Bazley's bounds for two anyons with statistics parameter 2/5 in a trap, with dipolar repulsion

Two anyons in a plane gain the phase exp(iπα), α = 2/5, on exchange, and their wavefunction vanishes at contact. They have H = ½(p₁² + p₂² + r₁² + r₂²) + V in oscillator units, with V = 10/r³ at distance r. E is the lowest level with relative angular momentum α and an unexcited centre of mass.

Bounds are rounded outwards (lower ones down, upper ones up). Gaps come from the printed numbers.

Write the state as f(r) times the free r^(2/5) exp(−r²/4). On f, H = 12/5 + K + V, and means ⟨…⟩ have the weight r^(9/5) exp(−r²/2). Here Krᵏ = k rᵏ − k(k + 4/5) rᵏ⁻², so Kr² = −28/5 + 2r². ⟨Krᵏ⟩ = 0 and ⟨r⟩ = μ = √2 Γ(19/10)/Γ(7/5) ≈ 1.532963 give ⟨r²⟩ = 14/5, ⟨r³⟩ = (19/5)μ, ⟨r⁴⟩ = 336/25, ⟨r⁵⟩ = (551/25)μ and ⟨r⁷⟩ = (21489/125)μ.

K has eigenfunctions f₀ = 1 and f₁ = 1 − (5/14)r², at 0 and 2, and ⟨f₁²⟩ = ⟨1 − (5/7)r² + (25/196)r⁴⟩ = 1 − 2 + 12/7 = 5/7. If P projects on the first n, Schwarz's inequality gives Bazley's V ≥ P(PV⁻¹P)⁻¹P. K plus this smaller operator is an n × n matrix with all other levels untouched, so its levels are lower bounds. V⁻¹ = r³/10 needs
⟨f₀|r³|f₀⟩ = ⟨r³⟩ = (19/5)μ
⟨f₀|r³|f₁⟩ = ⟨r³ − (5/14)r⁵⟩ = (19/5)μ − (551/70)μ = −(57/14)μ
⟨f₁|r³|f₁⟩ = ⟨r³ − (5/7)r⁵ + (25/196)r⁷⟩ = (19/5)μ − (551/35)μ + (21489/980)μ = (1957/196)μ.
Normalized, V⁻¹ ≈ [[0.5825, −0.7385], [−0.7385, 2.143]], which is inverted before rounding.
n = 1 gives the level 10/((19/5)μ) ≈ 1.717 < 2, so E − 12/5 ≥ 1.716.
For n = 2, inverting and adding K gives [[3.049, 1.051], [1.051, 2.829]], with lowest eigenvalue 2.939 − √(0.11² + 1.051²) ≈ 1.882 < 4, so E − 12/5 ≥ 1.882.

Against the weight's r^(9/5), ⟨r⁻³⟩ diverges, so first-order theory gives no upper bound. Here are the bounds on E − 12/5, with gaps relative to V's shift of this level, about 1.89.
n | lower | below the final upper bound
1 | 1.716 | 9.4%
2 | 1.882 | 0.63%
4 | 1.8851 | 0.47%
8 | 1.8912 | 0.15%
16 | 1.89362 | 0.020%
32 | 1.893974 | 0.00088%
The last step divides the gap by 0.020/0.00088 ≈ 23. Inner projections and Rayleigh–Ritz on 24 powers of r, odd ones included and the trial ones starting at r (0.24 s), give 1.8939905719 ≤ E − 12/5 ≤ 1.8939905756. Altogether 4.2939905719 ≤ E ≤ 4.2939905756.